The magnetization curve of the spin-(½, 3/2, 3/2) Heisenberg diamond chain

Each cell n ∈ ℤ has spins aₙ, bₙ and cₙ of lengths ½, 3/2 and 3/2 (ħ = 1), and

H = H₀ − h Sᶻ_total, with H₀ = Σₙ [aₙ·bₙ + aₙ·cₙ + bₙ·aₙ₊₁ + cₙ·aₙ₊₁ + 1.5 bₙ·cₙ].

Bound M, the ground state's Sᶻ per cell, for h ≥ 0.

Bounds on energies, M and h are rounded outwards (lower ones down, upper ones up). Widths come from the printed bounds.

Let e(h) be the ground-state energy per cell. At h = 5.4, the translates of

K = a₁·b₁ + a₁·c₁ + b₁·a₂ + c₁·a₂ + 1.5 b₁·c₁ − 2.7 aᶻ₁ − 2.7 aᶻ₂ − 5.4 bᶻ₁ − 5.4 cᶻ₁

add up to H. The lowest sectors of K begin at −11.647 for total Sᶻ = 1 (12 states), −13.6494 for 2 (8), −13.394 for 3 (4) and −12.525 for 4 (1). So e(5.4) ≥ −13.650.

Below, L ≤ e comes in the same way from clusters of up to seven spins, with optimized weights. These are separate certificates, which are not printed, and L(5.4) = −13.6094 improves on the bound from K. A matrix-product state with ⟨H₀⟩ ≤ ε and magnetization m (both rounded safely) gives e ≤ U = ε − hm, rounded up. Reversing all spins shows that M ≥ 0 for h > 0. A ground state at h is a trial state at h′, so (h′ − h)M ≤ U(h) − L(h′), and the best h′ on each side gives the last column. A cluster certificate proves M = 3.5 for h > 7.001.

h | ε | m | U | L | proved M
0 | −5.87499 | 0 | −5.87499 | −5.87501 | within ±0.097
0.6 | −5.6249 | 0.5 | −5.9249 | −5.9326 | 0.08 to 0.51
1.2 | −5.62499 | 0.5 | −6.22499 | −6.22501 | 0.487 to 0.501
1.8 | −5.62499 | 0.5 | −6.52499 | −6.52501 | 0.49 to 1.16
2.4 | −3.5992 | 1.5 | −7.1992 | −7.216 | 1.12 to 1.51
3 | −3.5992 | 1.5 | −8.0992 | −8.1025 | 1.47 to 1.73
3.6 | −0.1068 | 2.5 | −9.1068 | −9.132 | 1.67 to 2.51
4.2 | −0.1068 | 2.5 | −10.6068 | −10.6084 | 2.458 to 2.503
4.8 | −0.1068 | 2.5 | −12.1068 | −12.1086 | 2.4973 to 2.5044
5.4 | −0.1068 | 2.5 | −13.6068 | −13.6094 | 2.498 to 2.556
6 | 0.8758 | 2.6652 | −15.1154 | −15.14 | 2.51 to 2.92
6.6 | 3.3337 | 3.0568 | −16.8411 | −16.866 | 2.83 to 3.31
7.2 | 6.375 | 3.5 | −18.825 | −18.825 | 3.5

The trial energy −5.62499 − 0.5h exceeds L(0.6) by at most 0.00761 and L(1.8) by at most 0.00002, so 0.5 − 0.00761/(h − 0.6) ≤ M ≤ 0.5 + 0.00002/(1.8 − h) in between. For 0.9 ≤ h ≤ 1.5, this keeps M within 0.474 to 0.501, where 1/2 is 1/7 of saturation. The trial state at h = 1.2 has, averaged over n, ⟨aᶻₙ⟩ = 0.500, ⟨bᶻₙ⟩ = 0.000, ⟨cᶻₙ⟩ = 0.000, ⟨aₙ·bₙ⟩ = 0.000, ⟨aₙ·cₙ⟩ = 0.000, ⟨bₙ·aₙ₊₁⟩ = 0.000, ⟨cₙ·aₙ₊₁⟩ = 0.000 and ⟨bₙ·cₙ⟩ = −3.750.

The trial energy −3.5992 − 1.5h exceeds L(2.4) by at most 0.0168 and L(3) by at most 0.0033, so 1.5 − 0.0168/(h − 2.4) ≤ M ≤ 1.5 + 0.0033/(3 − h) in between. For 2.55 ≤ h ≤ 2.85, this keeps M within 1.38 to 1.53, where 3/2 is 3/7 of saturation. The trial state at h = 2.4 has, averaged over n, ⟨aᶻₙ⟩ = −0.390, ⟨bᶻₙ⟩ = 0.945, ⟨cᶻₙ⟩ = 0.945, ⟨aₙ·bₙ⟩ = −0.619, ⟨aₙ·cₙ⟩ = −0.619, ⟨bₙ·aₙ₊₁⟩ = −0.619, ⟨cₙ·aₙ₊₁⟩ = −0.619 and ⟨bₙ·cₙ⟩ = −0.750.

The trial energy −0.1068 − 2.5h exceeds L(3.6) by at most 0.0252 and L(5.4) by at most 0.0026, so 2.5 − 0.0252/(h − 3.6) ≤ M ≤ 2.5 + 0.0026/(5.4 − h) in between. For 4.05 ≤ h ≤ 4.95, this keeps M within 2.444 to 2.506, where 5/2 is 5/7 of saturation. The trial state at h = 3.6 has, averaged over n, ⟨aᶻₙ⟩ = −0.424, ⟨bᶻₙ⟩ = 1.462, ⟨cᶻₙ⟩ = 1.462, ⟨aₙ·bₙ⟩ = −0.871, ⟨aₙ·cₙ⟩ = −0.871, ⟨bₙ·aₙ₊₁⟩ = −0.871, ⟨cₙ·aₙ₊₁⟩ = −0.871 and ⟨bₙ·cₙ⟩ = 2.250.

At h = 4.8, the rows 4.2 and 5.4 give (−10.6084 + 12.1068)/0.6 ≤ M ≤ (−12.1068 + 13.6094)/0.6. That interval depends on the cluster (a run of sites in the order a₁, b₁, c₁, a₂, …) as follows.

best of up to three clusters of each length, by the sum of both L | L(4.2) | L(5.4) | M(4.8) | width, as a part of saturation | time
a₁…a₂ | −10.712 | −13.65 | 2.32 to 2.58 | 7.4% | 0.04 s
a₁…b₂ | −10.693 | −13.64 | 2.35 to 2.56 | 6.0% | 0.09 s
a₁…c₂ | −10.626 | −13.626 | 2.468 to 2.532 | 1.8% | 0.2 s
first table (up to 7 spins) | −10.6084 | −13.6094 | 2.4973 to 2.5044 | 0.20% | 0.5 s

The rounded table can't prove an exactly flat plateau, but it limits how wide one can be. A state of magnetization M has ⟨H₀⟩ ≥ L + hM for every row of the first table. To be a ground state it must lie at or below every trial energy, which is possible only between the fields listed here for chosen values of M.

M | ⟨H₀⟩ ≥ | lowest h | highest h
1/2 | −5.62501 | (−5.62501 + 5.87499)/0.5 ≥ 0.49 | (−3.5992 + 5.62501)/(1.5 − 0.5) ≤ 2.03
3/2 | −3.6025 | (−3.6025 + 5.62499)/(1.5 − 0.5) ≥ 2.02 | (−0.1068 + 3.6025)/(2.5 − 1.5) ≤ 3.50
5/2 | −0.1084 | (−0.1084 + 3.5992)/(2.5 − 1.5) ≥ 3.49 | (0.8758 + 0.1084)/(2.6652 − 2.5) ≤ 5.96